The best order of 7 unequal ions in a linear harmonic trap

7 classical particles move on the x axis: 2 of kind A (charge q = 2, trap energy x²), 3 of kind B (charge q = 3, trap energy 1.5x²) and 2 of kind C (charge q = 4, trap energy 2x² − 2x). A pair at distance r adds qq′/r. Find the order in the ground state, and enclose its energy E₀.

Bounds, including the cost of other orders, are rounded outwards (lower ones down, upper ones up), and the closest rival's energy down and its slack up. Percentages come from the printed bounds.

In a fixed order each pair energy is convex in x′ − x, so it lies above its tangent at trial positions, a constant force qq′/r². The particles then decouple. With G the net force on one from the others and the linear term, minimizing kx²/2 − Gx, where k = q, gives E ≥ E_trial − Σ (kx − G)²/(2k) for that whole order. Take AABBBCC at −3.48, −2.48, −1.49, −0.46, 0.57, 1.77, 3.24. For each later particle, a row gives the distance, the pair energy and the force on that particle.
A₁ | 1, 4, 4 | 1.99, 3.01508, 1.515 | 3.02, 1.98675, 0.658 | 4.05, 1.48148, 0.366 | 5.25, 1.52381, 0.29 | 6.72, 1.19048, 0.177
A₂ | 0.99, 6.06061, 6.122 | 2.02, 2.9703, 1.47 | 3.05, 1.96721, 0.645 | 4.25, 1.88235, 0.443 | 5.72, 1.3986, 0.245
B₃ | 1.03, 8.73786, 8.483 | 2.06, 4.36893, 2.121 | 3.26, 3.68098, 1.129 | 4.73, 2.537, 0.536
B₄ | 1.03, 8.73786, 8.483 | 2.23, 5.38117, 2.413 | 3.7, 3.24324, 0.877
B₅ | 1.2, 10, 8.333 | 2.67, 4.49438, 1.683
C₆ | 1.47, 10.88435, 7.404
particle | G | kx | slack
A₁ | −7.006 | −6.96 | 0.00053
A₂ | −4.925 | −4.96 | 0.00031
B₃ | −4.632 | −4.47 | 0.0044
B₄ | −1.162 | −1.38 | 0.0079
B₅ | 1.599 | 1.71 | 0.0021
C₆ | 7.204 | 7.08 | 0.0019
C₇ | 12.922 | 12.96 | 0.00018
The rows' pair energies sum to 13.1976 + 14.27907 + 19.32477 + 17.36227 + 14.49438 + 10.88435, and the trap adds 39.63670. The minimum for AABBBCC is therefore in [129.161, 129.180].

trial for AABBBCC | lower | upper | gap/E₀
equal spacing 1.1 from −3.6, matched to the equilibrium | 116 | 131 | 12%
equilibrium rounded to 0.1 | 127.8 | 129.3 | 1.2%
equilibrium rounded to 0.01 | 129.161 | 129.180 | 0.015%
equilibrium rounded to 0.001 | 129.178013 | 129.178079 | 5.1×10⁻⁵%

The closest rival, ABABBCC, taken at −3.45, −2.3, −1.35, −0.44, 0.58, 1.78, 3.24, has the unbalanced forces −0.047, −0.01, 0.203, −0.142, −0.053, −0.028, 0.078, so it can't go below its energy less its slack, 129.424 − 0.016 = 129.408. Certifying all 210 orders at their equilibria, in interval arithmetic, took 0.5 s. The table has the lowest 14 and the highest two.
rank | order | spacings | E, at least
1 | AABBBCC | 1.00, 0.99, 1.04, 1.03, 1.20, 1.47 | 129.178074
2 | ABABBCC | 1.15, 0.95, 0.90, 1.02, 1.20, 1.46 | 129.423
3 | ABBBACC | 1.16, 1.10, 1.02, 0.90, 1.05, 1.46 | 129.432
4 | ABBABCC | 1.16, 1.09, 0.89, 0.89, 1.19, 1.46 | 129.509
5 | BABBACC | 1.07, 0.95, 1.02, 0.90, 1.05, 1.46 | 129.919
6 | BAABBCC | 1.06, 0.82, 0.89, 1.02, 1.20, 1.46 | 129.945
7 | BABABCC | 1.07, 0.95, 0.89, 0.89, 1.19, 1.46 | 130.001
8 | BBABACC | 1.22, 0.92, 0.89, 0.89, 1.05, 1.45 | 130.128
9 | BBBAACC | 1.23, 1.06, 0.88, 0.77, 1.04, 1.45 | 130.20
10 | BBAABCC | 1.22, 0.92, 0.76, 0.88, 1.19, 1.46 | 130.24
11 | ABBBCAC | 1.17, 1.10, 1.04, 1.16, 1.03, 1.19 | 130.46
12 | BABBCAC | 1.07, 0.96, 1.03, 1.16, 1.03, 1.19 | 130.94
13 | AABBCBC | 1.01, 0.99, 1.05, 1.16, 1.15, 1.36 | 130.98
14 | BBABCAC | 1.22, 0.93, 0.90, 1.15, 1.03, 1.19 | 131.14
209 | CCBAABB | 1.37, 1.06, 0.83, 0.73, 0.88, 1.18 | 148.23
210 | CCAABBB | 1.36, 0.92, 0.71, 0.83, 1.02, 1.19 | 148.32
The first equilibrium's energy is at most 129.178075. So 129.178074 ≤ E₀ ≤ 129.178075, and the ground state is AABBBCC. Any other order costs at least 0.24 more, about 0.19% of E₀.